Which occupied and virtual blocks of T1 and T2 matter: 10 electrons in 8 orbitals of 1,2,4-triazole with its N4–H8 bond stretched to 1.20 Å

1,2,4-triazole (C₂H₃N₃, SMILES c1nc[nH]n1, with its heavy atoms numbered from the left), with its N4–H8 bond stretched from 1.01 to 1.20 Å. Bond lengths in Å: N2–C3 1.31; C3–N4 1.35; N4–N5 1.34. We keep 10 electrons in 8 localized RHF/6-31G* orbitals, and freeze the other 26. Filled in the mean field: 1 = σ(N4–N5), 2 = σ(N4–H8), 3 = sp(N5), 4 = π(C3–N4), 5 = π(N2–C3). Empty: 6 = π*(N2–C3–N4), 7 = σ*(N4–H8), 8 = σ*(N4–N5).

H = Σ h_pq E_pq + ½ Σ (pq|rs)(E_pq E_rs − δ_qr E_ps), where E_pq = a_p†a_q + b_p†b_q, and a and b annihilate up and down electrons. Our bounds are for this finite model, defined by these rounded integrals, with h_pq = h_qp, (pq|rs) = (qp|rs) = (rs|pq) and all others zero. Repulsion integrals under 15 were replaced by their mean field. All energies are in millihartree.
h11 = −5202, h22 = −4360, h33 = −3907, h44 = −4161, h55 = −2893, h66 = −3001, h77 = −3352, h88 = −4040, h12 = −196, h13 = −181, h17 = −10, h18 = −172, h23 = −38, h27 = −698, h28 = −114, h37 = 23, h38 = 225, h45 = −78, h46 = −483, h56 = 141, h78 = −22
(11|11) = 813, (11|22) = 459, (11|33) = 498, (11|44) = 519, (11|55) = 263, (11|66) = 348, (11|77) = 422, (11|88) = 736, (22|22) = 719, (22|33) = 277, (22|44) = 491, (22|55) = 210, (22|66) = 314, (22|77) = 641, (22|88) = 452, (33|33) = 763, (33|44) = 304, (33|55) = 215, (33|66) = 246, (33|77) = 258, (33|88) = 551, (44|44) = 555, (44|55) = 282, (44|66) = 389, (44|77) = 438, (44|88) = 495, (55|55) = 492, (55|66) = 421, (55|77) = 199, (55|88) = 256, (66|66) = 468, (66|77) = 288, (66|88) = 341, (77|77) = 646, (77|88) = 414, (88|88) = 736
(12|12) = 19, (13|13) = 25, (14|14) = 40, (17|17) = 18, (18|18) = 185, (24|24) = 40, (27|27) = 171, (28|28) = 23, (38|38) = 45, (45|45) = 16, (46|46) = 78, (47|47) = 18, (48|48) = 23, (56|56) = 98, (78|78) = 19
(11|12) = 28, (11|13) = 16, (11|17) = −22, (11|18) = 17, (11|27) = 124, (11|28) = 39, (11|38) = −55, (11|46) = 99, (11|56) = −21, (22|12) = 17, (22|17) = 25, (22|18) = 113, (22|27) = 76, (22|38) = −32, (22|46) = 115, (22|56) = −36, (33|13) = 26, (33|18) = −134, (33|27) = 38, (33|28) = 25, (33|37) = −23, (33|46) = 25, (44|12) = 16, (44|18) = 106, (44|27) = 128, (44|38) = −35, (44|46) = 99, (44|56) = −45, (44|78) = −17, (55|27) = 33, (55|46) = −52, (55|56) = 64, (66|18) = 43, (66|27) = 68, (66|38) = −15, (66|45) = 25, (66|46) = −25, (66|56) = −19, (77|17) = 23, (77|18) = 101, (77|38) = −28, (77|46) = 98, (77|56) = −31, (88|12) = 19, (88|17) = −21, (88|18) = −18, (88|27) = 125, (88|28) = 31, (88|38) = −37, (88|46) = 92, (88|56) = −19
(12|18) = 15, (12|27) = 18, (12|28) = 18, (13|18) = −20, (13|38) = −26, (14|24) = 19, (14|48) = 23, (14|68) = 18, (17|78) = 15, (18|27) = 54, (18|46) = 50, (18|56) = −17, (24|26) = 22, (24|47) = 23, (27|46) = 46, (28|78) = 17, (45|56) = −32

We want the energy E of the lowest singlet to within 1, using only some blocks of the three-index conditions. A block takes each factor from one class of the mean field's orbitals: occupied (o), {1,2,3,4,5}; virtual (v), {6,7,8}. The variational 2-RDM (two-electron reduced density matrix) lower bound, or bootstrap, is a semidefinite program. Its unknowns are the one- and two-body moments (expectation values), and it minimizes ⟨H⟩ under conditions that the true state meets. The moments that it finds, the minimizer, need not be those of any state. They can be taken real, and averaged over spin rotations and the changes of orbitals' signs that leave H unchanged. We start with the sum rules ⟨N⟩ = 10, ⟨E_pq N⟩ = 10⟨E_pq⟩ and ⟨S²⟩ = 0, and with ⟨O†O⟩ ≥ 0 for every O that removes two electrons (the P condition), adds two (Q) or moves one (G). At each step we try further conditions, shortlist them, and from that list keep the cheapest that meets the target, or else the cheapest that gains at least half as much as the best. A new block can be a matrix of its own, or share one with other blocks, which adds the entries between them. If it joins the last matrix that we kept, we count only the rise in cost.

For orbital 1, say, α1 = a1†a1, β1 = b1†b1, α1′ = 1 − α1, n1 = E11, m1 = 2 − n1, S1 is its spin, and z1 and d1 project on zero and double occupation. A configuration lists the number of electrons in each orbital. The upper bound comes from a truncated configuration-interaction (CI) trial state, here multireference CISD (up to two electrons moved from 22222000, 20222020 or 22220200), at −23975.10. Its main configurations, with their weights rounded down, are 22222000 96.0%, 20222020 1.1%, 22220200 1.0%, 02222002 0.57%, 22202200 0.33%, 21212110 0.22%. We build several such states with the help of full CI, which is affordable here, and pick one with a small error. Full CI also guides the search, by showing how much is left to gain. Numbers are computed in floating point unless they are called proved. Proved bounds are rounded outwards. Unproved energies and gains can be off by 1 in their last digit, as we round them so that they add up. Working uses the printed numbers, an expectation value given without working uses the unrounded moments, and a 0 may be a small number rounded.

Step 1. P, Q and G give −23978.97, which leaves a gap of 3.87. We show a few of the moments, rounded, in units of 10⁻⁴. We mostly pick ones that differ a lot from the trial state's, or that a test below depends on.
moment | meaning | trial state | minimizer
z4 | π(C3–N4) empty | 37 | 61
m2m5 | holes in σ(N4–H8) times holes in π(N2–C3) | 7 | 292
m4n6 | holes in π(C3–N4) times electrons in π*(N2–C3–N4) | 185 | 276
m5n7 | holes in π(N2–C3) times electrons in σ*(N4–H8) | 7 | 291
E64² | a pair from π(C3–N4) to π*(N2–C3–N4) | −1159 | −1364
E65² | a pair from π(N2–C3) to π*(N2–C3–N4) | −2040 | −2087
E62E24 | electrons from σ(N4–H8) to π*(N2–C3–N4) and from π(C3–N4) to σ(N4–H8) | 7 | −33
Against the trial state, the minimizer changes the terms of H that move no electrons by +6.8. Among the others, it saves most on moving a pair from π(C3–N4) to π*(N2–C3–N4) (−1.6), then a pair from σ(N4–H8) to σ*(N4–H8) (−1.0), then a pair from σ(N4–N5) to σ*(N4–N5) (−0.9).
With K = n6 + n7 + n8 electrons excited, ⟨K(K − 1)⟩/⟨K⟩ would be 1 for double excitations alone. It is 1.03 in the trial state and 2.17 in the minimizer, whose excitations come in larger bunches.

To find the numbered tests, we scan thousands of simple three-index inequalities at the minimizer, and pick a few that it breaks, favouring short ones with a large estimated gain.

Erdahl's T1 condition is ⟨O†O + OO†⟩ ≥ 0 for any sum O of products of three annihilators. The three-body terms cancel.
(1) This tests the amplitude for moving a pair from π(N2–C3) to π*(N2–C3–N4) with the T1 operators u = a4a6b6 and v = a4a5b5, writing (u,v) for ⟨u†v + vu†⟩.
(u,u) = ⟨α4α6β6 + α4′α6′β6′⟩ = ⟨½ m4 + d6 − ½ m4n6⟩ = ½(161) + 159 − ½(276) = 101.5
(v,v) = ⟨α4α5β5 + α4′α5′β5′⟩ = ⟨1 − ½ m4 − m5 + z5 + ½ m4m5⟩ = 10000 − ½(161) − 238 + 112 + ½(36) = 9811.5
(u,v) = ⟨a6†b6†b5a5⟩ = ⟨½ E65²⟩ = ½(−2087) = −1043.5
For O = 10u + v, (O,O) = 100(101.5) + 9811.5 + 20(−1043.5) = −908.5, which is impossible. The trial state gives 393.

T2 is like T1, but for products of a creator followed by two annihilators.
(2) This tests the amplitude for moving an electron from π(C3–N4) to π*(N2–C3–N4) with the T2 operators u = b4†a4a6 and v = b2†a2a4.
(u,u) = ⟨α4β4′α6 + α4′β4α6′⟩ = ⟨½ m4 − z4 + ⅔ S4·S6⟩ = ½(161) − 61 + ⅔(−33) = −2.5, which is already impossible
(v,v) = ⟨α2β2′α4 + α2′β2α4′⟩ = ⟨½ m2 − z2 + ⅔ S2·S4⟩ = ½(301) − 131 + ⅔(8) ≈ 24.8
(u,v) = ⟨a6†b2†b4a2⟩ = ⟨−⅙ E64m2 + ⅓ E62E24⟩ = −⅙(3) + ⅓(−33) = −11.5
For O = 3u + v, (O,O) = 9(−2.5) + 24.8 + 6(−11.5) ≈ −67, which is impossible. The trial state gives 23.1.

A condition's cost is its number of Lagrange multipliers: one for an equation or inequality, and r(r + 1)/2 for each spin block with r rows, which makes 6304 for P, Q and G. Its least eigenvalue is that of its matrix at the current minimizer, in the moments' units, with a row for each distinct product of operators. Its gain is the rise in the bound when we add it and solve again.
condition | cost | least eigenvalue | gain
T1 on ooo | 875 | 9710 | 0.00
T1 on oov | 3315 | −26 | 0.54
T1 on ovv | 1155 | −15 | 0.18
T1 on vvv | 37 | 9692 | 0.00
T2 on o†oo | 9150 | −11 | 0.04
T2 on o†ov | 14175 | −30 | 0.83
T2 on o†vv | 1155 | 9662 | 0.00
T2 on v†oo | 3315 | 9666 | 0.00
T2 on v†ov | 5130 | −25 | 0.63
T2 on v†vv | 423 | 11 | 0.00
We keep T1 on oov, and the gap falls to 3.33.

Step 2.
moment | meaning | trial state | minimizer
z4 | π(C3–N4) empty | 37 | 55
m2m5 | holes in σ(N4–H8) times holes in π(N2–C3) | 7 | 267
m4n6 | holes in π(C3–N4) times electrons in π*(N2–C3–N4) | 185 | 259
m5n7 | holes in π(N2–C3) times electrons in σ*(N4–H8) | 7 | 281
E62E74 | electrons from σ(N4–H8) to π*(N2–C3–N4) and from π(C3–N4) to σ*(N4–H8) | 473 | 601
⟨K(K − 1)⟩/⟨K⟩ is 2.04, against 1.03 in the trial state.

(3) This tests the amplitude for moving an electron from π(C3–N4) to π*(N2–C3–N4) with the T2 operators u = b4†a4a6, v = b2†a2a4 and w = b2†a2a6.
(u,u) = ⟨α4β4′α6 + α4′β4α6′⟩ = ⟨½ m4 − z4 + ⅔ S4·S6⟩ = ½(153) − 55 + ⅔(−34) ≈ −1.2, which is already impossible
(v,v) = ⟨α2β2′α4 + α2′β2α4′⟩ = ⟨½ m2 − z2 + ⅔ S2·S4⟩ = ½(294) − 126 + ⅔(2) ≈ 22.3
(w,w) = ⟨α2β2′α6 + α2′β2α6′⟩ = ⟨½ m2 − z2 + ⅔ S2·S6⟩ = ½(294) − 126 + ⅔(−1) ≈ 20.3
(u,v) = ⟨a6†b2†b4a2⟩ = ⟨−⅙ E64m2 + ⅓ E62E24⟩ = −⅙(0) + ⅓(−34) ≈ −11.3
(u,w) = ⟨−a2†b4†b2a4⟩ = ⟨⅔ S2·S4⟩ = ⅔(2) ≈ 1.3
(v,w) = ⟨−a6†a4α2′ + a6†a4β2′⟩ = ⟨⅙ E64m2 − ⅓ E62E24⟩ = ⅙(0) − ⅓(−34) ≈ 11.3
For O = 5u + 2v − w, (O,O) = 25(−1.2) + 4(22.3) + 20.3 + 20(−11.3) − 10(1.3) − 4(11.3) ≈ −205, which is impossible. The trial state gives 108.

(4) This tests the amplitude for moving a pair from π(N2–C3) to π*(N2–C3–N4) with the T1 operators u = a4a6b6, v = a2a6b7 and w = a4a5b5.
(u,u) = ⟨α4α6β6 + α4′α6′β6′⟩ = ⟨½ m4 + d6 − ½ m4n6⟩ = 103
(v,v) = ⟨α2α6β7 + α2′α6′β7′⟩ = ⟨½ m2 − ¼ m2n6 − ¼ m2n7 + ¼ n6n7 + ⅓ S2·S6 − ⅓ S2·S7 − ⅓ S6·S7⟩ = 26
(w,w) = ⟨α4α5β5 + α4′α5′β5′⟩ = ⟨1 − ½ m4 − m5 + z5 + ½ m4m5⟩ = 9817
(u,v) = ⟨a2†b7†b6a4⟩ = ⟨⅓ E24E76 + ⅙ E74E26⟩ = −6
(u,w) = ⟨a6†b6†b5a5⟩ = ⟨½ E65²⟩ = −1058
(v,w) = 0
For O = 9u + v + w, (O,O) = 81(103) + 26 + 9817 + 18(−6) + 18(−1058) + 2(0) = −966, which is impossible. The trial state gives 326.

From here on we list a block on its own only if its least eigenvalue is negative, and among the six lowest for single blocks. We try only a few shared matrices: up to five that add a block to the last matrix that we kept and, from step 3, up to two that pair new blocks of the other type, T1 or T2. Where there are more to choose from, we compare their least eigenvalues, and favour low ones. We solve with 12 conditions, and list 7.
condition | cost | least eigenvalue | gain
T1 on ovv | 1155 | −6.2 | 0.05
T2 on o†oo | 9150 | −4.6 | 0.01
T2 on o†ov | 14175 | −21 | 0.51
T2 on v†ov | 5130 | −11 | 0.20
T1 on oov and ooo in one matrix | 4175 | −3.4 | 0.04
T1 on oov and ovv in one matrix | 4980 | −18 | 0.38
T1 on oov and vvv in one matrix | 667 | −11 | 0.08
We keep T1 on oov and ovv in one matrix, and the gap falls to 2.95.

Step 3.
moment | meaning | trial state | minimizer
z4 | π(C3–N4) empty | 37 | 54
m4n6 | holes in π(C3–N4) times electrons in π*(N2–C3–N4) | 185 | 252
m5n7 | holes in π(N2–C3) times electrons in σ*(N4–H8) | 7 | 281
n6n7 | electrons in π*(N2–C3–N4) times electrons in σ*(N4–H8) | 33 | 304
E64² | a pair from π(C3–N4) to π*(N2–C3–N4) | −1159 | −1288
⟨K(K − 1)⟩/⟨K⟩ is 1.95, against 1.03 in the trial state.

(5) This tests the amplitude for moving a pair from π(N2–C3) to π*(N2–C3–N4) with the T1 operators u = a4a6b6, v = b1a6a8 and w = a4a5b5.
(u,u) = ⟨α4α6β6 + α4′α6′β6′⟩ = ⟨½ m4 + d6 − ½ m4n6⟩ = 104
(v,v) = ⟨β1α6α8 + β1′α6′α8′⟩ = ⟨½ m1 − ¼ m1n6 − ¼ m1n8 + ¼ n6n8 − ⅓ S1·S6 − ⅓ S1·S8 + ⅓ S6·S8⟩ = 29
(w,w) = ⟨α4α5β5 + α4′α5′β5′⟩ = ⟨1 − ½ m4 − m5 + z5 + ½ m4m5⟩ = 9819
(u,v) = ⟨−a8†b1†b6a4⟩ = ⟨−⅙ E14E86 − ⅓ E84E16⟩ = 7
(u,w) = ⟨a6†b6†b5a5⟩ = ⟨½ E65²⟩ = −1056
(v,w) = 0
For O = 9u − 2v + w, (O,O) = 81(104) + 4(29) + 9819 − 36(7) + 18(−1056) − 4(0) = −901, which is impossible. The trial state gives 336.

(6) This tests the amplitude for moving two electrons from σ(N4–H8) and π*(N2–C3–N4) to π(C3–N4) and σ*(N4–H8) with the T2 operators u = b4†a2a4, v = b4†a4a7 and w = b6†a4a7.
(u,u) = ⟨α2α4β4′ + α2′α4′β4⟩ = ⟨½ m4 − z4 + ⅔ S2·S4⟩ = ½(149) − 54 + ⅔(0) = 20.5
(v,v) = ⟨α4β4′α7 + α4′β4α7′⟩ = ⟨½ m4 − z4 + ⅔ S4·S7⟩ = ½(149) − 54 + ⅔(0) = 20.5
(w,w) = ⟨α4β6′α7 + α4′β6α7′⟩ = ⟨½ n7 + ¼ m4n6 − ¼ m4n7 − ¼ n6n7 + ⅓ S4·S6 + ⅓ S4·S7 + ⅓ S6·S7⟩ = ½(308) + ¼(252) − ¼(69) − ¼(304) + ⅓(−34) + ⅓(0) + ⅓(0) ≈ 112
(u,v) = ⟨a7†a2α4′ − a7†a2β4′⟩ = ⟨−⅙ E72m4 + ⅓ E74E42⟩ = −⅙(16) + ⅓(−6) ≈ −4.7
(u,w) = ⟨a7†b4†b6a2⟩ = ⟨⅙ E42E76 + ⅓ E72E46⟩ = ⅙(−115) + ⅓(222) ≈ 55
(v,w) = ⟨b6†b4α4′ − b6†b4α7⟩ = ⟨½ E64m4 − ⅓ E64n7 − ⅙ E74E67⟩ = ½(27) − ⅓(0) − ⅙(6) = 12.5
For O = 5u + 2v − 2w, (O,O) = 25(20.5) + 4(20.5) + 4(112) + 20(−4.7) − 20(55) − 8(12.5) = −251.5, which is impossible. The trial state gives 311.

We solve with 12 conditions, and list 7.
condition | cost | least eigenvalue | gain
T2 on o†oo | 9150 | −4.2 | 0.01
T2 on o†ov | 14175 | −18 | 0.44
T2 on v†ov | 5130 | −11 | 0.13
T1 on oov, ovv and ooo in one matrix | 6125 | −25 | 0.86
T1 on oov, ovv and vvv in one matrix | 1042 | −12 | 0.07
T2 on o†ov and v†oo in one matrix | 30990 | −56 | 0.74
T2 on o†vv and v†ov in one matrix | 11010 | −32 | 0.18
We keep T1 on oov, ovv and ooo in one matrix, and the gap falls to 2.09.

Step 4.
moment | meaning | trial state | minimizer
d8 | σ*(N4–N5) doubly occupied | 68 | 76
m2m5 | holes in σ(N4–H8) times holes in π(N2–C3) | 7 | 190
m5n7 | holes in π(N2–C3) times electrons in σ*(N4–H8) | 7 | 202
E41E86 | electrons from σ(N4–N5) to π(C3–N4) and from π*(N2–C3–N4) to σ*(N4–N5) | −86 | −129
E72E64 | electrons from σ(N4–H8) to σ*(N4–H8) and from π(C3–N4) to π*(N2–C3–N4) | −942 | −1038
Against the trial state, the minimizer changes the terms of H that move no electrons by +4.45. Among the others, it saves most on moving two electrons from σ(N4–H8) and π(C3–N4) to π*(N2–C3–N4) and σ*(N4–H8) (−0.88), then a pair from π(C3–N4) to π*(N2–C3–N4) (−0.81), then two electrons from σ(N4–N5) and π(C3–N4) to π*(N2–C3–N4) and σ*(N4–N5) (−0.68).
⟨K(K − 1)⟩/⟨K⟩ is 1.66, against 1.03 in the trial state.

(7) This tests the amplitude for moving two electrons from σ(N4–N5) and π*(N2–C3–N4) to π(C3–N4) and σ*(N4–N5) with the T2 operators u = b8†a1a8, v = b8†a3a8 and w = b6†a4a8.
(u,u) = ⟨α1α8β8′ + α1′α8′β8⟩ = ⟨½ n8 − d8 + ⅔ S1·S8⟩ = 0
(v,v) = ⟨α3α8β8′ + α3′α8′β8⟩ = ⟨½ n8 − d8 + ⅔ S3·S8⟩ = 19
(w,w) = ⟨α4β6′α8 + α4′β6α8′⟩ = ⟨½ n8 + ¼ m4n6 − ¼ m4n8 − ¼ n6n8 + ⅓ S4·S6 + ⅓ S4·S8 + ⅓ S6·S8⟩ = 107
(u,v) = ⟨a3†a1α8 − a3†a1β8⟩ = ⟨−⅙ E31n8 − ⅓ E81E38⟩ = 3
(u,w) = ⟨−a4†b8†b6a1⟩ = ⟨−⅓ E41E86 − ⅙ E81E46⟩ = 14
(v,w) = ⟨−a4†b8†b6a3⟩ = ⟨−⅓ E43E86 − ⅙ E83E46⟩ = −2
For O = 11u − 2v − w, (O,O) = 121(0) + 4(19) + 107 − 44(3) − 22(14) + 4(−2) = −265, which is impossible. The trial state gives 103.

We solve with 10 conditions, and list 6.
condition | cost | least eigenvalue | gain
T2 on o†oo | 9150 | −1.9 | 0.00
T2 on o†ov | 14175 | −8.9 | 0.18
T2 on v†ov | 5130 | −7.0 | 0.14
T1 on oov, ovv, ooo and vvv in one matrix | 1372 | −0.71 | 0.02
T2 on o†ov and v†oo in one matrix | 30990 | −31 | 0.34
T2 on o†vv and v†ov in one matrix | 11010 | −17 | 0.18
We keep T2 on o†vv and v†ov in one matrix, and the gap falls to 1.91.

Step 5. The unit is now 10⁻⁵.
moment | meaning | trial state | minimizer
m2m5 | holes in σ(N4–H8) times holes in π(N2–C3) | 69 | 887
m3m4 | holes in sp(N5) times holes in π(C3–N4) | 3 | 315
m5n7 | holes in π(N2–C3) times electrons in σ*(N4–H8) | 70 | 960
E64² | a pair from π(C3–N4) to π*(N2–C3–N4) | −11589 | −12576
E72E64 | electrons from σ(N4–H8) to σ*(N4–H8) and from π(C3–N4) to π*(N2–C3–N4) | −9420 | −10392
⟨K(K − 1)⟩/⟨K⟩ is 1.39, against 1.03 in the trial state.

(8) This tests the amplitude for moving a pair from π(C3–N4) to π*(N2–C3–N4) with the T2 operators u = b4†b3a6, v = a3†a4a6 and w = b6†b3a4.
(u,u) = ⟨β3β4′α6 + β3′β4α6′⟩ = ⟨½ m3 − ¼ m3m4 − ¼ m3n6 + ¼ m4n6 − ⅓ S3·S4 − ⅓ S3·S6 + ⅓ S4·S6⟩ = 404
(v,v) = ⟨α3′α4α6 + α3α4′α6′⟩ = ⟨½ m4 − ¼ m3m4 + ¼ m3n6 − ¼ m4n6 − ⅓ S3·S4 − ⅓ S3·S6 + ⅓ S4·S6⟩ = 24
(w,w) = ⟨β3α4β6′ + β3′α4′β6⟩ = ⟨1 − ½ m3 − ½ m4 − ½ n6 + ¼ m3m4 + ¼ m3n6 + ¼ m4n6 − ⅓ S3·S4 − ⅓ S3·S6 + ⅓ S4·S6⟩ = 97926
(u,v) = ⟨a4†b4†b3a3⟩ = ⟨½ E43²⟩ = 46
(u,w) = ⟨−a6†b6†b4a4⟩ = ⟨−½ E64²⟩ = 6288
(v,w) = ⟨−a6†b6†b3a3⟩ = ⟨−½ E63²⟩ = 116
For O = 16u − 12v − w, (O,O) = 256(404) + 144(24) + 97926 − 384(46) − 32(6288) + 24(116) = −11290, which is impossible. The trial state gives 11760.

We solve with 9 conditions, and list 6.
condition | cost | least eigenvalue | gain
T2 on o†oo | 9150 | −5.7 | 0.00
T2 on o†ov | 14175 | −28 | 0.05
T2 on o†vv, v†ov and o†oo in one matrix | 29025 | −79 | 0.29
T2 on o†vv, v†ov and o†ov in one matrix | 38925 | −75 | 0.24
T2 on o†vv, v†ov and v†oo in one matrix | 15240 | −19 | 0.04
T2 on o†vv, v†ov and v†vv in one matrix | 4608 | −33 | 0.05
We keep T2 on o†vv, v†ov and o†oo in one matrix, and the gap falls to 1.62.

Step 6. The unit is now 10⁻⁴.
moment | meaning | trial state | minimizer
d7 | σ*(N4–H8) doubly occupied | 121 | 126
m5n7 | holes in π(N2–C3) times electrons in σ*(N4–H8) | 7 | 54
n6n7 | electrons in π*(N2–C3–N4) times electrons in σ*(N4–H8) | 33 | 84
S2·S7 | spin correlation of σ(N4–H8) and σ*(N4–H8) | −28 | −32
E72E64 | electrons from σ(N4–H8) to σ*(N4–H8) and from π(C3–N4) to π*(N2–C3–N4) | −942 | −1033
⟨K(K − 1)⟩/⟨K⟩ is 1.21, against 1.03 in the trial state.

(9) This tests the amplitude for moving two electrons from σ(N4–H8) and π*(N2–C3–N4) to π(C3–N4) and σ*(N4–H8) with the T2 operators u = b7†a2a7, v = b4†a4a7 and w = b4†a2a6.
(u,u) = ⟨α2α7β7′ + α2′α7′β7⟩ = ⟨½ n7 − d7 + ⅔ S2·S7⟩ = ½(296) − 126 + ⅔(−32) ≈ 0.7
(v,v) = ⟨α4β4′α7 + α4′β4α7′⟩ = ⟨½ m4 − z4 + ⅔ S4·S7⟩ = ½(140) − 45 + ⅔(0) = 25
(w,w) = ⟨α2β4′α6 + α2′β4α6′⟩ = ⟨½ m2 − ¼ m2m4 − ¼ m2n6 + ¼ m4n6 + ⅓ S2·S4 + ⅓ S2·S6 + ⅓ S4·S6⟩ = ½(288) − ¼(31) − ¼(76) + ¼(222) + ⅓(0) + ⅓(0) + ⅓(−36) ≈ 161
(u,v) = ⟨−a4†b7†b4a2⟩ = ⟨⅙ E72m4 − ⅓ E74E42⟩ = ⅙(18) − ⅓(−2) ≈ 3.7
(u,w) = ⟨−a6†b7†b4a7⟩ = ⟨−⅙ E64n7 − ⅓ E74E67⟩ = −⅙(10) − ⅓(2) ≈ −2.3
(v,w) = ⟨a4†a7†a6a2⟩ = ⟨⅙ E42E76 − ⅙ E72E46⟩ = ⅙(−110) − ⅙(219) ≈ −55
For O = 7u − 3v − w, (O,O) = 49(0.7) + 9(25) + 161 − 42(3.7) − 14(−2.3) + 6(−55) ≈ −33, which is impossible. The trial state gives 83.

We solve with 7 conditions, and list 4.
condition | cost | least eigenvalue | gain
T2 on o†ov | 14175 | −0.10 | 0.00
T2 on o†vv, v†ov, o†oo and o†ov in one matrix | 61425 | −8.6 | 0.70
T2 on o†vv, v†ov, o†oo and v†oo in one matrix | 26115 | −2.1 | 0.06
T2 on o†vv, v†ov, o†oo and v†vv in one matrix | 8433 | −3.2 | 0.13
The last addition has cut the gain of T2 on o†ov from 0.05 to 0.00. We keep T2 on o†vv, v†ov, o†oo and o†ov in one matrix, and the gap falls to 0.92.

T2′ extends T2 by letting each of its two squares add its own single annihilators, on any of the same orbitals, to O.
These six additions cost 115880, and meet the target. Leaving out each matrix in turn would lose 0.04 and 1.17. So T1 on oov, ovv and ooo in one matrix, the costliest that the target can spare, could now be dropped, which would save 14420 and leave a gap of 0.96. For comparison, P, Q and G would leave 2.07 with all of T1 at a cost of 15792, or 0.72 with all of T2′ at a cost of 164856.

For the conditions that we kept, the Lagrange multipliers write H as a constant plus terms with nonnegative expectation values (a sum-of-squares certificate, too long to print). Rounding them and the trial state, checking in exact arithmetic and rounding the result outwards proves −23976.02 ≤ E ≤ −23975.09.
Evaluating the certificate in the trial state shows where the remaining gap is, rounded so as to add up: 0.01 in P, 0.02 in Q, 0.28 in G, 0.05 in T1 on oov, ovv and ooo in one matrix and 0.56 in T2 on o†vv, v†ov, o†oo and o†ov in one matrix. Full CI gives −23975.71, so 0.61 of the gap is the trial state's own error.